Classical Heisenberg spins on the stacked triangular lattice, with J₁, J₂, J₃ and J₅

The infinite stacked triangular lattice consists of the integer points (x, y, z), with metric R² = x² + xy + y² + 2z². Each site has a classical unit vector S in three dimensions, and H = Σ J Sᵢ·Sⱼ, counting each pair once, with couplings labelled by symmetry class.

class | R² | example | pairs per site
1 | 1 | (0,0,0) to (1,0,0) | 3
2 | 2 | (0,0,0) to (0,0,1) | 1
3 | 3 | (0,0,0) to (1,0,1), Δz = ±1 | 6
5 | 5 | (0,0,0) to (1,1,1) | 6

Bound the ground-state energy per site, E₀, for (J₁, J₂, J₃, J₅) = (−6, −3, −3, 2), (12, 5, 2, −2), (10, 2, −5, 3) and (−8, 2, 4, −3).

Decimal bounds are rounded outwards (lower ones down, upper ones up). Gaps come from the printed bounds.

The Luttinger–Tisza method relaxes |S| = 1 on every site to ⟨|S|²⟩ = 1 on average. The energy is then a quadratic form in Fourier modes, so E₀ ≥ min λ(k), where λ is Λ = ½ Σ J e^(ik·r), summed over the separations r. Here k·r = ux + vy + wz.
Λ = J₁(cos u + cos(u−v) + cos v) + J₂ cos w + 2J₃(cos u cos w + cos u cos v cos w + sin u sin v cos w + cos v cos w) + J₅(cos(2u−v+w) + cos(2u−v−w) + cos(u+v+w) + cos(u+v−w) + cos(u−2v+w) + cos(u−2v−w))

Symmetric points of the zone give:
k₁ = (0°, 0°, 0°): 3J₁ + J₂ + 6J₃ + 6J₅
k₂ = (180°, 0°, 0°): J₂ − J₁ − 2J₃ − 2J₅
k₃ = (0°, 0°, 180°): 3J₁ − J₂ − 6J₃ − 6J₅
k₄ = (−120°, 120°, 0°): (2J₂ + 12J₅ − 3J₁ − 6J₃)/2
k₅ = (180°, 0°, 180°): 2J₃ + 2J₅ − J₁ − J₂
k₆ = (−120°, 120°, 180°): (6J₃ − 3J₁ − 2J₂ − 12J₅)/2

For (−6, −3, −3, 2), in terms of each class's mean C = ⟨Sᵢ·Sⱼ⟩, the energy per site is E = −18C₁ − 3C₂ − 18C₃ + 12C₅ ≥ −51. A squared sum of the spins a, b, c, … of a cluster is never negative, and averaging it over the cluster's symmetry images constrains these means. Brackets give the classes of its pairs. Elaborate squares can do better than simple ones, but are listed only where they match the best bound from λ.
On the tetrahedron a (0,0,0), b (1,0,0), c (0,1,0), d (1,1,1) [ab, ac, bc in class 1; bd, cd in 3; ad in 5], ⟨|b + c − a − d|²⟩ = 4 − 2C₁ − 4C₃ + 2C₅, so L₁ = 2 − C₁ − 2C₃ + C₅ ≥ 0.
On the parallelogram a (0,0,0), b (0,1,0), c (1,0,1), d (1,1,1) [ab, cd in 1; ac, bc, bd in 3; ad in 5], ⟨|b + c − a − d|²⟩ = 4 − 4C₁ − 2C₃ + 2C₅, so L₂ = 2 − 2C₁ − C₃ + C₅ ≥ 0. So E + 27 = 6L₁ + 6L₂ + 3(1 − C₂) ≥ 0.
In floating point, λ = −27, 5, −9, 27, 7, −9 at the symmetric points. The least found is −27, at k₁.
Collinear spins at azimuth k·r on the site at r, with k = (0°, 0°, 0°), all at polar angle 90° (as whenever none is given), have C = (1, 1, 1, 1) and E = −27. So E₀ = −27. Relative to the size of the upper bound, the gaps were 89% (bonds) and 0 (squares).

For (12, 5, 2, −2), E = 36C₁ + 5C₂ + 12C₃ − 12C₅ ≥ −65.
On (0,0,0), (1,0,0), (0,1,0) [all pairs in class 1], ⟨|a + b + c|²⟩ = 3 + 6C₁, so L₃ = 1 + 2C₁ ≥ 0.
On the tetrahedron a (2,−1,0), b (0,0,0), c (1,1,0), d (0,0,1) [bd in 2; ab, ac, bc in a further class 3′, with R² = 3; ad, cd in 5], ⟨|b + 3d − 2a − 2c|²⟩ = 18 + 6C₂ − 24C₅, so L₄ = 3 + C₂ − 4C₅ ≥ 0.
On the tetrahedron a (0,0,0), b (1,0,0), c (0,1,0), d (0,0,1) [ab, ac, bc in 1; ad in 2; bd, cd in 3], ⟨|a + 2b + 2c + d|²⟩ = 10 + 16C₁ + 2C₂ + 8C₃, so L₅ = 5 + 8C₁ + C₂ + 4C₃ ≥ 0. So E + 31 = 6L₃ + 2L₄ + 3L₅ + 4(1 − C₅) ≥ 0.
Here λ = 41, −7, 31, −31, −17, −5 at the symmetric points. The least found is −31, at k₄.
Coplanar spins with k = (120°, −120°, 0°) have C = (−1/2, 1, −1/2, 1) and E = −31. So E₀ = −31. The gaps were 110% (bonds) and 0 (squares). The lower bound used only ⟨|S|²⟩ = 1, so it holds for every mode. The uniform mode has eigenvalue 41, so at magnetization M, E ≥ −31 + 72M², and a field h ≥ 144, which adds −hM, saturates the spins.

For (10, 2, −5, 3), E = 30C₁ + 2C₂ − 30C₃ + 18C₅ ≥ −80.
On (0,0,0), (0,1,0), (1,0,1) [ab in 1; ac, bc in 3], L₆ = ⟨|a + b − c|²⟩ = 3 + 2C₁ − 4C₃ ≥ 0. So E + 50 = (15/2)L₃ + (15/2)L₆ + 2(1 + C₂) + 18(1 + C₅) ≥ 0.
Here λ = 20, −4, 40, 20, −16, −50 at the symmetric points. The least found is −50, at k₆.
Coplanar spins with k = (120°, −120°, 180°) have C = (−1/2, −1, 1/2, −1) and E = −50. So E₀ = −50. The gaps were 60% (bonds) and 0 (squares).

For (−8, 2, 4, −3), E = −24C₁ + 2C₂ + 24C₃ − 18C₅ ≥ −68.
On the sites of L₂, ⟨|b + d − a − c|²⟩ = 4 − 4C₁ + 2C₃ − 2C₅, so L₇ = 2 − 2C₁ + C₃ − C₅ ≥ 0.
On the sites of L₁, ⟨|b + c + d − a|²⟩ = 4 − 2C₁ + 4C₃ − 2C₅, so L₈ = 2 − C₁ + 2C₃ − C₅ ≥ 0. So E + 35 = (1/2)L₄ + 8L₇ + 8L₈ + (3/2)(1 + C₂) ≥ 0.
Here λ = −16, 8, −32, −16, 8, 40 at the symmetric points. A numerical search suggests the line k = (q, 0, 180°). Along it, with t = cos q, λ = 12t² − 20t − 24, which is least at t = 5/6, where it is −97/3. The least found is −97/3, at k = (33.6°, 0°, 180°). A grid of N steps along each reciprocal period misses at most B(2π/N)²/8, where B sums bounds on Λ's second derivatives in those phases. With B = 180, the grids N = 8, 64, 8192 (refined only where needed, in interval arithmetic) have the least λ = −32.1421, −32.3333, −97/3, and so prove E₀ ≥ −46.1, −32.56, −32.3334, in 0.8 s.
Coplanar spins with k = (33.6°, 0°, 180°) have C = (0.888614, −1, −0.888614, −0.684453) and E ≤ −32.3333. So −32.3334 ≤ E₀ ≤ −32.3333. The gaps were 110% (bonds), 8.2% (squares) and 0.00031% (Luttinger–Tisza, all from the grid and rounding).